Bounds on the ionization energy: two S–O σ bonds and two lone pairs of sulfurous acid

Sulfurous acid (H₂O₃S, SMILES OS(=O)O, with its heavy atoms numbered from the left). Bond lengths in Å: S–O3 1.44; S–O4 1.66. We keep 8 electrons in 6 localized RHF/cc-pVDZ orbitals, and freeze the other 34. Filled in the mean field: 1 = σ(S–O3), 2 = σ(S–O4), 3 = sp(O3), 4 = p(O3). Empty: 5 = σ*(S–O4), 6 = σ*(S–O3).
H = Σ h_pq E_pq + ½ Σ (pq|rs) (E_pq E_rs − δ_qr E_ps), where E_pq = a†_p↑ a_q↑ + a†_p↓ a_q↓. It is defined by these rounded integrals, in millihartree, with h_pq = h_qp and (pq|rs) = (qp|rs) = (rs|pq). Any others are small, and are set to zero.
h11 = −4992, h22 = −3454, h33 = −4606, h44 = −4237, h55 = −2724, h66 = −3310, h12 = −58, h13 = −390, h14 = −57, h15 = −3, h16 = 596, h23 = 17, h24 = −68, h25 = −151, h26 = −121, h34 = −12, h35 = 6, h36 = 90, h45 = 226, h46 = −70, h56 = −126
(11|11) = 846, (11|22) = 341, (11|33) = 554, (11|44) = 636, (11|55) = 403, (11|66) = 633, (22|22) = 783, (22|33) = 238, (22|44) = 275, (22|55) = 549, (22|66) = 349, (33|33) = 865, (33|44) = 681, (33|55) = 307, (33|66) = 490, (44|44) = 697, (44|55) = 336, (44|66) = 522, (55|55) = 481, (55|66) = 394, (66|66) = 543
(12|12) = 5, (13|13) = 18, (14|14) = 67, (15|15) = 13, (16|16) = 145, (24|24) = 4, (25|25) = 132, (26|26) = 11, (34|34) = 103, (35|35) = 17, (36|36) = 37, (45|45) = 24, (46|46) = 28, (56|56) = 27
(11|12) = −3, (11|13) = 34, (11|14) = 5, (11|15) = −6, (11|16) = −114, (11|23) = −4, (11|24) = 13, (11|25) = 65, (11|26) = 31, (11|34) = −2, (11|35) = −2, (11|36) = −59, (11|45) = −36, (11|46) = 12, (11|56) = 18, (22|12) = 8, (22|13) = −5, (22|14) = 20, (22|15) = 27, (22|16) = 47, (22|23) = −10, (22|24) = −13, (22|25) = −116, (22|26) = −15, (22|34) = 7, (22|35) = −14, (22|36) = −30, (22|45) = 43, (22|46) = 9, (22|56) = 39, (33|12) = −7, (33|13) = 4, (33|15) = −10, (33|16) = −158, (33|23) = 10, (33|24) = −2, (33|25) = 34, (33|26) = 22, (33|35) = 12, (33|36) = 60, (33|45) = −85, (33|46) = 13, (33|56) = 14, (44|12) = −6, (44|13) = 38, (44|15) = −8, (44|16) = −146, (44|23) = 3, (44|24) = 3, (44|25) = 40, (44|26) = 23, (44|35) = 4, (44|36) = −11, (44|45) = −72, (44|46) = 13, (44|56) = 14, (55|12) = 4, (55|14) = 7, (55|15) = 11, (55|16) = 30, (55|23) = −5, (55|24) = −2, (55|25) = −29, (55|26) = −4, (55|35) = −6, (55|36) = −31, (55|45) = 21, (55|46) = 3, (55|56) = 14, (66|12) = −2, (66|13) = 17, (66|15) = −4, (66|16) = −72, (66|23) = −2, (66|24) = 9, (66|25) = 55, (66|26) = 18, (66|34) = −2, (66|36) = −37, (66|45) = −24, (66|46) = 7, (66|56) = 7
(12|13) = −2, (12|14) = 6, (12|15) = 6, (12|16) = 11, (12|23) = −2, (12|24) = 2, (12|25) = 8, (12|26) = 6, (12|34) = 2, (12|35) = −3, (12|45) = 3, (12|46) = 2, (12|56) = 8, (13|15) = −2, (13|16) = −29, (13|25) = −2, (13|36) = −16, (13|45) = −8, (14|15) = 2, (14|16) = 4, (14|23) = −3, (14|26) = 6, (14|34) = 47, (14|35) = −12, (14|46) = −22, (14|56) = 17, (15|16) = 9, (15|23) = −2, (15|25) = −2, (15|26) = 5, (15|34) = −4, (15|45) = 4, (15|46) = 8, (15|56) = 11, (16|23) = −4, (16|24) = 6, (16|25) = 12, (16|26) = −5, (16|35) = −4, (16|36) = −7, (16|45) = 41, (16|46) = −6, (16|56) = −5, (23|25) = −2, (23|26) = −2, (23|34) = −4, (23|35) = 3, (23|36) = 4, (23|45) = −2, (23|56) = −3, (24|25) = 19, (24|26) = 4, (24|36) = −3, (24|45) = 2, (24|46) = 2, (25|26) = 19, (25|34) = −2, (25|36) = −9, (25|45) = −7, (25|46) = −2, (25|56) = −10, (26|35) = −3, (26|45) = −4, (26|46) = 3, (26|56) = 10, (34|35) = −24, (34|36) = 3, (34|46) = −19, (34|56) = 8, (35|36) = 3, (35|45) = −2, (35|46) = 3, (35|56) = −9, (36|45) = −6

Is the ionization energy above or below its value for a single configuration, with the other electrons frozen? Prove which, and then bound it from both sides. Only the spins named below are compared. The answer is for this Hamiltonian, not the real molecule. The exact low levels and their states were computed first, by diagonalization. No proof relies on them, but they were used to pose the problem, and help to choose where to start, which bounds to try or keep and when to stop. A ket such as |222u0d⟩ is the normalized, spin-adapted configuration with those occupations n1, n2, …, where u and d are single electrons that raise and lower the running spin by ½ (Condon–Shortley phases, creators in orbital order). Numbers are shown rounded, so 0.00 need not be exactly zero, and bounds are rounded outwards. Any number whose inputs aren't all shown comes from unrounded values, and a list of the lowest or largest may stop within a tie.

Setting up
E₁ ≤ E₂ ≤ … are the levels of H on the 105 singlet configurations of 8 electrons.
Measure energies from ⟨222200|H|222200⟩ = −20881. The mean field of |222200⟩, F_pq = h_pq + Σ_r n_r [(pq|rr) − ½(pr|rq)], has F11 = −1174, F22 = −972, F33 = −916, F44 = −530, F55 = 280, F66 = 457, F12 = −79, F13 = −331, F14 = −14, F23 = 17, F24 = −58 and F56 = 13, with the rest at most 2 in size.
The lowest diagonal energies:
  |222200⟩ at 0
  ⟨222u0d|H|222u0d⟩ = F66 − F44 − (44|66) + 2(46|46) = 457 + 530 − 522 + 2·28 = 521 (p(O3) → σ*(S–O3))
  ⟨222ud0|H|222ud0⟩ = F55 − F44 − (44|55) + 2(45|45) = 280 + 530 − 336 + 2·24 = 522 (p(O3) → σ*(S–O4))
E⁺₁ ≤ E⁺₂ ≤ … are the levels of H on the 210 doublet configurations of 7 electrons.
The lowest diagonal energies:
  ⟨222u00|H|222u00⟩ = −F44 = 530 (p(O3) ionized)
  ⟨22u200|H|22u200⟩ = −F33 = 916 (sp(O3) ionized)
  |2u2200⟩ at 972
The ionization energy is E⁺₁ − E₁. Taking an electron from orbital 4, to make |222u00⟩, gives the frozen value 530.

Second-order estimates
A configuration with coupling r that lies Δ higher should lower a state by the gain √(Δ²/4 + r²) − Δ/2 ≈ r²/Δ. Summed gains steer the work but prove nothing:
  E₁ from |222200⟩: 0 − 9.4 for |202220⟩ (r = 132, Δ = 1836) − 8.7 for |022202⟩ (r = 145, Δ = 2409) − 1.8 for |u22udd⟩ (r = 57, Δ = 1798) − 4.5 for the rest = −24
  E⁺₁ from |222u00⟩: 530 − 17 for |u22u0d⟩ (r = −152, Δ = 1304.5) − 11 for |u22d0u⟩ (r = −119, Δ = 1265.5) − 10 for |202u20⟩ (r = 132, Δ = 1734) − 32 for the rest = 460

So try to prove E⁺₁ − E₁ < 530, which takes an upper bound on E⁺₁ and a lower bound on E₁.

A trial state for E⁺₁
Let ψ be the normalized lowest state in a trial space of selected configurations, with the mean μ (an upper bound), the residual r = (H − μ)ψ and the variance σ² = |r|². Select |222u00⟩. Then μ = 530.0 and σ² = 97700. Each addition cancels its share of σ², but brings new residuals.
Candidates to add:
  |2220u0⟩: r = 73, Δ = 859, gain 6.2, share 5%
  |2u2200⟩: r = 58, Δ = 442, gain 7.5, share 3%
  |2u2ud0⟩: r = 47, Δ = 872, gain 2.5, share 2%
  |2u2du0⟩: r = 30, Δ = 724, gain 1.2, share 0.9%
  |202u20⟩ (σ(S–O4)² → σ*(S–O4)²): r = 132, Δ = 1734, gain 10, share 18%
  |u22u0d⟩ (σ(S–O3) → σ*(S–O3)): r = −152, Δ = 1304.5, gain 17, share 24%
  |u22d0u⟩: r = −119, Δ = 1265.5, gain 11, share 14%
  |022u02⟩ (σ(S–O3)² → σ*(S–O3)²): r = 145, Δ = 2598, gain 8.1, share 22%
This step's goal is to bring the upper bound on E⁺₁ below 475.8. Steps of up to six configurations were tried, but the best of each size falls short of that. Add all but |2u2ud0⟩ and |2u2du0⟩, the best six of these for μ. Then μ = 477.43 and σ² = 17000.

A lower bound on E₁
Gershgorin's theorem, with positive weights w, comes from a square (w_g c_f ± w_f c_g)² in the amplitudes of each two coupled configurations. Outside a chosen model space, it puts H above the diagonal matrix G_f = H_ff − R_f/w_f, with R_f = Σ |H_fg| w_g over the others outside. If the model space has m configurations, then by min-max level m + 1 is at least the lowest row G_f.
Take an empty model space. Equal weights give:
  |222200⟩: 0 − (145 to |022202⟩ + 132 to |202220⟩ + 57 to |u22udd⟩ + 371 to 32 others) = −705
  |222u0d⟩: 521 − (132 to |202u2d⟩ + 96 to |u22d02⟩ + 55 to |2u220d⟩ + 424 to 47 others) = −186
  |222ud0⟩: 522 − (175.139 to |u22udd⟩ + 147.785 to |u22dud⟩ + 145 to |022ud2⟩ + 862.09 to 48 others) = −808.01
The other 102 rows are at least −661. So E₁ ≥ −809. No weights can lift every row above a configuration's second-order energy, the lowest root of t = H_ff − Σ H_fg²/(H_gg − t), since each neighbour g needs w_g ≥ |H_fg| w_f/(H_gg − t). The lowest root, for |222200⟩, is t = 0 − 132²/(1836 − t) − 145²/(2409 − t) − 57²/(1798 − t) − … = −24. To reach a target t, start at w = 1 and keep raising each weight to the first whole number above R_f/(H_ff − t).
Try the target t = −52. Nine rows fall short, the worst needing 705/52 = 14 for |222200⟩, 1330/574 = 2.3 for |222ud0⟩ and 1583/975 = 1.6 for |22u2d0⟩. The weights settle at 52 for |222200⟩; 8 for |222ud0⟩; 5 for |u22udd⟩, |202220⟩ and |022202⟩; 2 to 4 for 46 more; 1 elsewhere. For example:
  |222200⟩: 0 − (145·5 to |022202⟩ + 132·5 to |202220⟩ + 1298 to 33 others)/52 = −52
  |222ud0⟩: 522 − (175·5 to |u22udd⟩ + 148·4 to |u22dud⟩ + 2682 to 49 others)/8 = 3
So E₁ ≥ −52.

Hence E⁺₁ − E₁ ≤ 477.5 + 52 = 529.5, which is below 530. The frozen value is too high.

A lower bound on E⁺₃
Bounds on E⁺₂, E⁺₃, E⁺₄ and E⁺₅ were sought with six model spaces from a greedy search, and the one below was picked for a wide gap, favouring fewer states to follow.
Take |222u00⟩ and |22u200⟩ as the model space. Equal weights give:
  |2u2200⟩: 972 − (145 to |0u2202⟩ + 116 to |2022u0⟩ + 79 to |u22200⟩ + 798 to 71 others) = −166
  |u22200⟩: 1174 − (132 to |u02220⟩ + 114 to |02220u⟩ + 79 to |2u2200⟩ + 846 to 65 others) = 3
  |22uud0⟩: 1722.5 − (329.09 to |u2uudd⟩ + 322 to |u22ud0⟩ + 219.23 to |22u020⟩ + 1791.53 to 90 others) = −939.35
  |22udu0⟩: 1887.5 − (416 to |u22du0⟩ + 337 to |u2udud⟩ + 187.4 to |u2duud⟩ + 1486 to 87 others) = −539
The other 204 rows are at least −325. So E⁺₃ ≥ −940. The lowest root, for |2u2200⟩, is t = 972 − 79²/(1174 − t) − 116²/(2041 − t) − 145²/(3371 − t) − … = 908. The true limit for weights is 688 (computed), the lowest level outside the model space if every coupling is made negative.
Take the target t = 670, which bisection finds to be the highest multiple of 10 that weights of up to 200 reach. 53 rows fall short, the worst needing 1138/302 = 3.8 for |2u2200⟩, 1479/584 = 2.5 for |2u2du0⟩ and 2662/1052.5 = 2.5 for |22uud0⟩. The weights settle at 162 for |2u2200⟩; 113 for |2u2du0⟩; 107 for |u22200⟩; 93 for |22uud0⟩; 90 for |2220u0⟩; 85 for |2u2ud0⟩; 4 to 75 for 202 more. For example:
  |2u2200⟩: 972 − (79·107 to |u22200⟩ + 43·113 to |2u2du0⟩ + 35459 to 72 others)/162 = 671
  |2u2du0⟩: 1254 − (94·85 to |2u2ud0⟩ + 84·90 to |2220u0⟩ + 49971 to 99 others)/113 = 674
So E⁺₃ ≥ 670.

Trial states for E⁺₁
The eigenvalues θ₁ ≤ θ₂ ≤ … of H in a trial space of selected configurations (Ritz values) bound the levels from above. Their unit vectors φ_k, with the largest coefficient positive, have residuals r_k = (H − θ_k)φ_k outside that space. Select |222u00⟩, |22u200⟩, |2220u0⟩, |2u2200⟩, |202u20⟩, |u22u0d⟩, |u22d0u⟩ and |022u02⟩, and follow two states. Then θ = (477.4, 911.9) and |r|² = (17000, 227000). Here φ₁ = 0.98|222u00⟩ − 0.12|2u2200⟩ + 0.09|u22u0d⟩ + 0.08|u22d0u⟩ + …; φ₂ = 0.97|22u200⟩ + 0.24|2u2200⟩ + 0.04|222u00⟩ + …. Lehmann's bound is Temple's for m states at once. If level m + 1 is at least β > θ_m, then levels 1 to m are at least the eigenvalues, in order, of the matrix L_kl = θ_k δ_kl − r_k·r_l/√((β − θ_k)(β − θ_l)). With β = 670, which isn't above θ₂, there's no bound yet.
Large residuals:
  |22uud0⟩: H_ff = 1722.5, r₁ = 5.4, r₂ = 0.970·76 + 0.24·2.4 + 0.036·7.3 − 0.0037·6 + … = 74
  |22udu0⟩: H_ff = 1887.5, r₁ = 4.7, r₂ = −0.970·78 − 0.24·1.4 + 0.036·4.2 − 0.0037·3.5 + … = −76
  |2u2ud0⟩: H_ff = 1402, r₁ = 0.979·47 + 0.073·58 + 0.12·28 + 0.094·10 + … = 54, r₂ = −4.8
  |20u220⟩: H_ff = 2631, r₁ = −2.2, r₂ = 0.970·132 − 0.0048·14 = 128
  |u22200⟩: H_ff = 1174, r₁ = 1.3, r₂ = 0.970·331 + 0.24·79 + 0.036·14 − 0.0037·9.8 + … = 341
  |u2u20d⟩: H_ff = 2233, r₁ = 2.3, r₂ = −0.970·174 − 0.24·4.9 + 0.0037·2 = −170
  |u2d20u⟩: H_ff = 2087, r₁ = 1.6, r₂ = −0.970·123 − 0.24·2.8 + 0.0026·2 = −120
  |02u202⟩: H_ff = 3472, r₁ = −1.4, r₂ = 0.970·145 − 0.0019·2 = 141
Add all but |2u2ud0⟩ and |u2d20u⟩, the best six of these for the window on E⁺₁. Then θ = (477.3, 647.0) and |r|² = (17000, 31100). With β = 670, L11 = 477.34 − 17000/193 = 389, L22 = 647.048 − 31126/22.952 = −709.1 and L12 = 1370/√(193·22.952) = 21. Its eigenvalues give E⁺₁ ≥ −710 and E⁺₂ ≥ 389. Choosing by |r₂| gives θ = (477.4, 648.6), |r|² = (17000, 36200), E⁺₁ ≥ −1040.

A trial state for E₁
Select |222200⟩. Then μ = 0.0 and σ² = 49800. From here, aim for a window of at most 5 on E⁺₁ − E₁.

Now E⁺₁ − E₁ lies in [−710, 529.4], whose width has 1187.4 from E⁺₁ and 52 from E₁.

Improving the trial states for E⁺₁
The largest |r| are 89 on |u02220⟩, 57 on |22020u⟩ and 54 on |2u2ud0⟩. Totals above each cut:
  above 20: 25 configurations, gain 10, 16, share 76%, 84%
  above 10: 52 configurations, gain 12, 18, share 94%, 95%
  above 5: 84 configurations, gain 12, 18, share 99.1%, 99.1%
  above 2: 113 configurations, gain 12, 19, share 99.8%, 99.9%
Here the gains are second-order estimates, and the shares are parts of |r|², for each state in turn. This step's goal is to bring the window on E⁺₁ below 2.3. Of the cuts on |r| that were tried (50, 30, 20, 10 and 5), take the highest that meets the goal. Add all above 5, and then any whose new residuals are above it, which takes the trial space from 14 to 119 configurations. Then θ = (465.04, 622.78) and |r|² = (230, 302). With β = 670, L11 = 465.0357 − 230.04/204.96 = 463.913, L22 = 622.78 − 301.6/47.2 = 616.39 and L12 = −23.8/√(204.96·47.2) = −0.24. Its eigenvalues give E⁺₁ ≥ 463.91 and E⁺₂ ≥ 616.3.

Now E⁺₁ − E₁ lies in [463.91, 517.04], whose width has 1.13 from E⁺₁ and 52 from E₁.

Improving the trial state for E₁
Candidates to add:
  |202220⟩ (σ(S–O4)² → σ*(S–O4)²): r = 132, Δ = 1836, gain 9.4, share 35%
  |u22udd⟩: r = 57, Δ = 1798, gain 1.8, share 7%
  |u22dud⟩: r = −49, Δ = 1776, gain 1.4, share 5%
  |022202⟩ (σ(S–O3)² → σ*(S–O3)²): r = 145, Δ = 2409, gain 8.7, share 42%
Add |202220⟩, |u22udd⟩ and |022202⟩, the best three of these for μ. Then μ = −19.59 and σ² = 9840.

A lower bound on E₂
Bounds on E₂, E₃, E₄ and E₅ were sought with four model spaces from a greedy search, and the one below was picked for a wide gap, favouring fewer states to follow.
Take |222200⟩ as the model space. Equal weights give:
  |222u0d⟩: 521 − (132 to |202u2d⟩ + 96 to |u22d02⟩ + 55 to |2u220d⟩ + 424 to 47 others) = −186
  |222ud0⟩: 522 − (175 to |u22udd⟩ + 148 to |u22dud⟩ + 145 to |022ud2⟩ + 861 to 47 others) = −807
  |22u2d0⟩: 923 − (331 to |u222d0⟩ + 197 to |u2u2dd⟩ + 152 to |u2d2ud⟩ + 900 to 46 others) = −657
The other 101 rows are at least −312. So E₂ ≥ −807. The lowest root, for |222ud0⟩, is t = 522 − 175²/(1798 − t) − 133²/(1502 − t) − 148²/(1776 − t) − … = 434. The true limit for weights is 326 (computed).
Take the target t = 260, which bisection finds to be the highest multiple of 20 that weights of up to 40 reach. 18 rows fall short, the worst needing 707/261 = 2.7 for |222u0d⟩, 1329/262 = 5.1 for |222ud0⟩ and 1580/663 = 2.4 for |22u2d0⟩. The weights settle at 37 for |222ud0⟩; 14 for |22u2d0⟩; 11 for |222u0d⟩, |22u20d⟩, |u222d0⟩ and |u22udd⟩; 10 for |222020⟩; 2 to 9 for 82 more; 1 elsewhere. For example:
  |222ud0⟩: 522 − (175·11 to |u22udd⟩ + 148·9 to |u22dud⟩ + 6369 to 48 others)/37 = 262
  |22u2d0⟩: 923 − (331·11 to |u222d0⟩ + 152·6 to |u2d2ud⟩ + 4287 to 47 others)/14 = 292
So E₂ ≥ 260. If the first level is E and the second is at least β > μ, then ⟨(H − E)(H − β)⟩ ≥ 0 gives Temple's bound E ≥ μ − σ²/(β − μ), whose last term is the loss. With β = 260, E₁ ≥ −19.59 − 9840/280 = −54.8.

Now E⁺₁ − E₁ lies in [483.41, 517.04], whose width has 1.13 from E⁺₁ and 32.5 from E₁.

Improving the trial state for E₁
The largest |r| are 45 on |u22dud⟩, 36 on |u2d202⟩ and 36 on |220202⟩. Totals above each cut:
  above 20: seven configurations, gain 3.9, share 73%
  above 10: 16 configurations, gain 4.7, share 92%
  above 5: 26 configurations, gain 5.1, share 98%
  above 3: 34 configurations, gain 5.1, share 99.2%
This step's goal is to bring the window on E₁ below 3.6. Of the cuts on |r| that were tried (30, 20, 10 and 5), take the highest that meets the goal. Add all above 10, and then any whose new residuals are above it, which takes the trial space from four to 24 configurations. Then μ = −24.73 and σ² = 1010. So E₁ ≥ −24.727 − 1010/285 = −28.28.

Result
E⁺₁ lies in [463.91, 465.04] and E₁ lies in [−28.28, −24.72]. So the ionization energy, E⁺₁ − E₁, is between 463.91 + 24.72 = 488.63 and 465.04 + 28.28 = 493.32, or in [13.29, 13.43] eV. Diagonalization gives E⁺₁ − E₁ = 490.4 (computed).